H₄³⁺ as an irregular planar cluster, lowest π state: a lower bound from the local energy of a combination of Slater functions

An electron moves around these fixed nuclei, with positions (x, y, z) in bohr:
  1: charge 1 at (−0.6, 1.4, 0)
  2: charge 1 at (−3.4, −0.1, 0)
  3: charge 1 at (0.6, −1.9, 0)
  4: charge 1 at (3.3, 0.5, 0)
E is the lowest level that is odd in z. In atomic units, without the constant repulsion between the nuclei, H = −∇²/2 + V, where V is the sum over the nuclei of −(charge)/(distance from the nucleus). The lowest such state is χ = z times a positive function, as it has no nodes beyond those that its symmetry forces. Since ∇²χ = 0, ∇²(χf) = χΔf, where Δf = ∇²f + 2∇χ·∇f/χ.
A variational calculation with many Gaussians gives E ≈ −0.8559 (computed). The task is to prove a lower bound without a basis set.

Terms that are alike share a coefficient, and are written as sums:
  Σ is over all the nuclei
  Σ_A is over nucleus 1
  Σ_B is over nucleus 2
  Σ_C is over nucleus 3
  Σ_L is over the pair (1, 3), 3.5 apart
  Σ_M is over the pair (3, 4), 3.6 apart
  Σ_N is over the pair (1, 4), 4.0 apart
  Σ_O is over the pair (2, 3), 4.4 apart
  Σ_T is over the triple (1, 2, 3)
Inside a sum, a, b and d are the electron's distances from the first, second and third nucleus. So |∇a| = 1 and Δa = 4/a, and c = ∇a·∇b is the cosine of the angle between the directions to the two nuclei. Also r² = x² + y² + z².

For a positive function P, which may have cusps but no kink across a surface, the local energy of φ = χP is
  W = Hφ/φ = V − ΔP/(2P).
For any state ψ of this symmetry, integration by parts gives ⟨ψ|H − W|ψ⟩ = ∫|∇ψ − ψ∇φ/φ|²/2 ≥ 0, so E ≥ inf W (Barta's inequality). If P is a linear combination of fixed functions, W ≥ a given bound is one linear constraint on the coefficients for each point, so the best bound comes from linear programs, and needs no integrals. Only a few constraints are active. Adding a multiple of f to P changes W at the rate ((V − W)f − Δf/2)/P. The sum of these rates, weighted by the active constraints' Lagrange multipliers, is the rate at which the best bound starts to change, so it gives the coefficient's sign. The exception is an f that outgrows P far away, as a negative coefficient would then make P negative. Limits are for ε → 0⁺. Where W diverges, the constraint is that its leading coefficient is not negative, and the rates are those of that coefficient. The rates use the printed coefficients. Multipliers and optimized values are only computed. The multipliers add up to 1, apart from those where W diverges, and negligible ones are left out. “Proved” means that P > 0 and W ≥ the bound were verified for all configurations by interval arithmetic on boxes, with 1/r as a coordinate far away, and with each pole bounded through its coefficient. Proved bounds are rounded down, and the gaps and their percentages come from the bounds and E as printed.

Far away, W tends to −k²/2 if P falls off as exp(−kr), so the bound can only approach E if k ≤ √(−2E) ≈ 1.31. Start with equal orbitals on all the nuclei, P = Σ(exp(−1.1a)). At a nucleus, W has a pole with coefficient 2.2/P minus the charge. For one nucleus of each kind:
  nucleus 1: P ≈ 1.064, coefficient 1.068
  nucleus 2: P ≈ 1.039, coefficient 1.117
  nucleus 3: P ≈ 1.048, coefficient 1.099
  nucleus 4: P ≈ 1.032, coefficient 1.132
No pole is negative, and E ≥ −1.22 is proved, which leaves a gap of 0.36 to the computed E. W is lowest at (1, 0.1, 0), 2.0 from nucleus 3, which is constraint (1).

Each new term comes from a scan of simple ones, with exponents and constants sized from the variational calculation. Every candidate in turn is added, with all the coefficients roughly optimized, and is set aside if that fails or makes them very large. One of the rest is picked by how close its bound comes to the computed E, with a penalty for a long formula. The other candidates shown are sampled afterwards, favouring those that gain, but leaving out any that beat it or nearly tie. Pairs of the candidates shown are tried too, though some may be skipped. A pair is kept only if it looks clearly better than those tried that include the term picked and have no tiny coefficient. These tries are reported only when they are adopted.

Round 1. About 180 candidates are tried for a term βf, including these:
  f = Σ_L(exp(−0.55a − 0.55b)), Δf = Σ_L((−2.2/a − 2.2/b + 0.605(1 + c)) exp(−0.55a − 0.55b)).
  f = Σ_T(abd exp(−0.37a − 0.37b − 0.37d)).
  f = Σ_C(a exp(−1.1a)), Δf = Σ_C((4/a − 6.6 + 1.21a) exp(−1.1a)). It outgrows P far away, so β ≥ 0.
  f = Σ_O((b² − a²) exp(−2b)), Δf = Σ_O((8a²/b − 16b − 4a² + 8ac + 4b²) exp(−2b)).
  f = Σ_C(exp(−1.1a)/(10 + a)), Δf = Σ_C((−4.4/(a(10 + a)) + 1.21/(10 + a) − 4/(a(10 + a)²) + 2.2/(10 + a)² + 2/(10 + a)³) exp(−1.1a)).
  f = Σ_C(exp(−1.1a)), Δf = Σ_C((1.21 − 4.4/a) exp(−1.1a)).
With all the coefficients optimized again:
  f | rate at (1) | best β | bound
  Σ_L(exp(−0.55a − 0.55b)) | 0.18 | 3.7 | −1.06
  Σ_T(abd exp(−0.37a − 0.37b − 0.37d)) | −0.87 | no gain (meaning under about 1% of what is left to gain)
  Σ_C(a exp(−1.1a)) | 0.084 | 0.58 | −1.19
  Σ_O((b² − a²) exp(−2b)) | 0.63 | 0.020 | −1.20
  Σ_C(exp(−1.1a)/(10 + a)) | 0.0011 | no gain
  Σ_C(exp(−1.1a)) | 0.020 | no gain
Keep Σ_L(exp(−0.55a − 0.55b)), so that P = Σ(exp(−1.1a)) + β Σ_L(exp(−0.55a − 0.55b)).
With β = 4, E ≥ −1.07 is proved, which leaves a gap of 0.21.
At the optimum, the active constraints are:
  (1) (−1.86, −0.06, 0.01), 1.5 from nucleus 2: multiplier 0.61
  (2) (1.7, 0.3, 0), 1.6 from nucleus 4: multiplier 0.39

Round 2. About 180 candidates are tried for a term γf, including these:
  f = Σ_N(exp(−0.22a − 0.88b)), Δf = Σ_N((−0.88/a − 3.52/b + 0.0484(17 + 8c)) exp(−0.22a − 0.88b)).
  f = Σ_A(a² exp(−3a)), Δf = Σ_A((10 − 24a + 9a²) exp(−3a)).
  f = Σ_N((a² − b²) exp(−2a)), Δf = Σ_N((−16a + 8b²/a + 4a² − 4b² + 8bc) exp(−2a)).
  f = Σ_M(exp(−1.5a − 1.5b)), Δf = Σ_M((−6/a − 6/b + 4.5 + 4.5c) exp(−1.5a − 1.5b)).
  f = y² exp(−1.1√(5 + r²))/(5 + r²), Δf = (2/(5 + r²) − 9.9y²/((5 + r²)√(5 + r²)) − 18y²/(5 + r²)² + 1.21r²y²/(5 + r²)² + 5.5r²y²/((5 + r²)²√(5 + r²)) + 8r²y²/(5 + r²)³) exp(−1.1√(5 + r²)).
  f = Σ_B(a² exp(−3a)), Δf = Σ_B((10 − 24a + 9a²) exp(−3a)).
  f = x² exp(−2√(5 + r²)), Δf = (2 + 4r²x²/(5 + r²) + 2r²x²/((5 + r²)√(5 + r²)) − 18x²/√(5 + r²)) exp(−2√(5 + r²)).
With all the coefficients optimized again:
  f | rates at (1), (2) | weighted sum | best γ | bound
  Σ_N(exp(−0.22a − 0.88b)) | −0.0070, 0.11 | 0.039 | no gain
  Σ_A(a² exp(−3a)) | −0.0047, −0.0062 | −0.0053 | −0.89 | −1.056
  Σ_N((a² − b²) exp(−2a)) | 0.19, 0.13 | 0.17 | 0.025 | −1.057
  Σ_M(exp(−1.5a − 1.5b)) | −0.000021, 0.0061 | 0.0024 | no gain
  y² exp(−1.1√(5 + r²))/(5 + r²) | −0.0080, −0.0087 | −0.0083 | −1.5 | −1.051
  Σ_B(a² exp(−3a)) | 0.022, −0.000030 | 0.013 | no gain
  x² exp(−2√(5 + r²)) | 0.021, 0.026 | 0.023 | 14 | −0.958
Keep x² exp(−2√(5 + r²)), so that P = Σ(exp(−1.1a)) + β Σ_L(exp(−0.55a − 0.55b)) + γx² exp(−2√(5 + r²)).
With γ = 10 and β = 4.5, E ≥ −0.96 is proved, which leaves a gap of 0.10.
At the optimum, the active constraints are:
  (1) (−2.4, 1.1, 0), 1.6 from nucleus 2: multiplier 0.55
  (2) (0.1, 0.3, 2.2), 2.6 from nucleus 1: multiplier 0.45

Round 3. So far k = 1.1. Try other values in P = Σ(exp(−ka)) + β Σ_L(exp(−0.5ka − 0.5kb)) + γx² exp(−2√(5 + r²)), optimizing the coefficients for each:
  k = 0.94: −0.997
  k = 1: −0.973
  k = 1.1: −0.958
  k = 1.2: −0.977
  k = 1.3: −1.035
So k stays at 1.1.

So far, P = Σ(exp(−1.1a)) + 4.5 Σ_L(exp(−0.55a − 0.55b)) + 10x² exp(−2√(5 + r²))
gives E ≥ −0.96. The gap is 12% of the binding energy, −E.

The search went further. Those steps are left out, as each gained little or was not proved, but they did lead to a better bound. The best one proved is E ≥ −0.935, which leaves a gap of 0.079, and comes from
  P = Σ(exp(−1.1a)) + 6 Σ_L(exp(−0.55a − 0.55b)) + 20x² exp(−2√(5 + r²)) − 1.8 Σ_A(a exp(−3a)) + 2z² exp(−2√(5 + r²)).